Free energy of a spin-1/2 Heisenberg cluster on an open chain of 9

Quantum spins a, b, c, d, e, f, g, h, i of size 1/2 have H = ΣJ S·S′ = a·b + c·d + e·f + g·h + 2 (b·c + d·e + f·g + h·i). With ħ and Boltzmann's constant 1, bound F = −T ln Z at T = 1.

Bounds are rounded outwards (lower ones down, upper ones up), and the gaps between them come from the printed numbers.

There are 2⁹ = 512 states. With X = S(S + 1) = 3/4, the means mₙ of Hⁿ over them are m₁ = 0, m₂ = ΣJ²XX′/3 = (4×(3/4)² + 4×4×(3/4)²)/3 = 15/4 and, with no triangles, m₃ = −ΣJ³XX′/6 = −(4×(3/4)² + 4×8×(3/4)²)/6 = −27/8. Exact integer traces give the next ones as 1215/32, −405/4, 42399/64, −735399/256.

Adding angular momenta, a·b ≥ −3/4, 2 b·c ≥ −3/2, c·d ≥ −3/4, 2 d·e ≥ −3/2, e·f ≥ −3/4, 2 f·g ≥ −3/2, g·h ≥ −3/4 and 2 h·i ≥ −3/2, so H ≥ −9. Parallel spins give the ceiling 3.

Z/512 is the mean over the spectrum of φ(x) = exp(−x), whose derivatives alternate in sign. A Gauss, Radau or Lobatto rule replaces the spectrum by a few weighted nodes with the same first K moments. It fixes none, one or both of those two ends as nodes, and the others are the roots of an orthogonal polynomial. By Hermite's remainder it overestimates Z if it has a node at −9, and otherwise underestimates it.
K = 2: Radau gives (5/113) φ(−9) + (108/113) φ(5/12) ≈ 358.54 + 0.63, so F ≥ −12.123.
   Radau gives (12/17) φ(−5/4) + (5/17) φ(3) ≈ 2.4638 + 0.0146, so F ≤ −7.145.
K = 3: Lobatto gives (53/4056) φ(−9) + 0.7438 φ(−51/62) + (461/1896) φ(3) ≈ 105.9 + 1.7 + 0.01, so F ≥ −10.917.
   Gauss, from the roots of 20x² + 18x − 75, gives 0.38683 φ((−9 − √1581)/20) + 0.6132 φ((−9 + √1581)/20) ≈ 4.4296 + 0.1317, so F ≤ −7.755.
K = 4: Radau, from the roots of 3688x² + 648x − 12717, gives 0.0039725 φ(−9) + 0.4649 φ(−1.947) + 0.53116 φ(1.771) ≈ 32.19 + 3.26 + 0.09, so F ≥ −9.809.
   Radau, from the roots of 8x² + 24x − 9, gives 0.20449 φ((−6 − 3√6)/4) + 0.63995 φ((−6 + 3√6)/4) + (7/45) φ(3) ≈ 5.754 + 0.457 + 0.008, so F ≤ −8.065.
K = 5: Lobatto, from the roots of 19928x² + 43788x − 35577, gives 0.001443 φ(−9) + 0.27160 φ(−2.8285) + 0.5909 φ(0.6312) + 0.1361 φ(3) ≈ 11.69 + 4.60 + 0.31 + 0.01, so F ≥ −9.049.
   Gauss, from the roots of 2968x³ + 7740x² − 23085x − 19008, gives 0.101473 φ(−4.11873) + 0.5387 φ(−0.7025) + 0.3598 φ(2.213) ≈ 6.239 + 1.088 + 0.039, so F ≤ −8.235.
K = 6: Radau, from the roots of x³ + 1.6977x² − 7.9379x − 3.2662, gives 0.00052484 φ(−9) + 0.14471 φ(−3.6345) + 0.5370 φ(−0.3868) + 0.3178 φ(2.324) ≈ 4.253 + 5.482 + 0.791 + 0.031, so F ≥ −8.596.
   Radau, from the roots of x³ + 4.8999x² − 0.90180x − 8.9829, gives 0.055207 φ(−4.6828) + 0.4051 φ(−1.498) + 0.4384 φ(1.281) + 0.1013 φ(3) ≈ 5.966 + 1.812 + 0.122 + 0.005, so F ≤ −8.305.

Twenty traces took 0.1 s. Gaps are relative to −T ln 512 − F, which is 2.12 at the last row's midpoint, and some odd K are skipped.
K | F ≥ | F ≤ | gap
6 | −8.596 | −8.305 | 14%
7 | −8.435 | −8.339 | 4.5%
8 | −8.374 | −8.349 | 1.2%
9 | −8.3584 | −8.3525 | 0.28%
10 | −8.3548 | −8.3534 | 0.066%
12 | −8.353614 | −8.353581 | 0.0016%
14 | −8.35358651 | −8.35358594 | 2.7×10⁻⁵%
For the lower bound at K = 6, the floor −6.29 from a certified diagonalization gives −8.393.

Lieb's coherent-state bounds put Z/512 between those of classical spins of lengths S and S + 1. On this tree they are products of sinh(u)/u over bonds, where u is |J|/T times the two lengths. The shorter spins have u = 1/4 (×4), 1/2 (×4) and the longer ones 9/4 (×4), 9/2 (×4), so −18.39 ≤ F ≤ −6.44.

The susceptibility has χT = tr M²e^(−H/T)/Z, with M = ΣSᶻ. The same rules bound that trace, on the spectrum weighted by M², and it is divided by the opposite bound on Z. The mean of M² over all states is ΣX/3 = 9/4, that of M²H is (2/9)ΣJXX′ = 3/2, and higher powers of H give 129/16, 243/32, 7851/128, 861/64. With K = 12:
T | F ≥ | F ≤ | χT ≥ | χT ≤
4 | −25.454 | −25.453 | 1.868 | 1.869
2 | −13.521 | −13.520 | 1.496 | 1.497
1 | −8.354 | −8.353 | 0.903 | 0.904
1/2 | −6.79 | −6.76 | 0.37 | 0.43
1/4 | −7.24 | −6.44 | 0.009 | no useful bound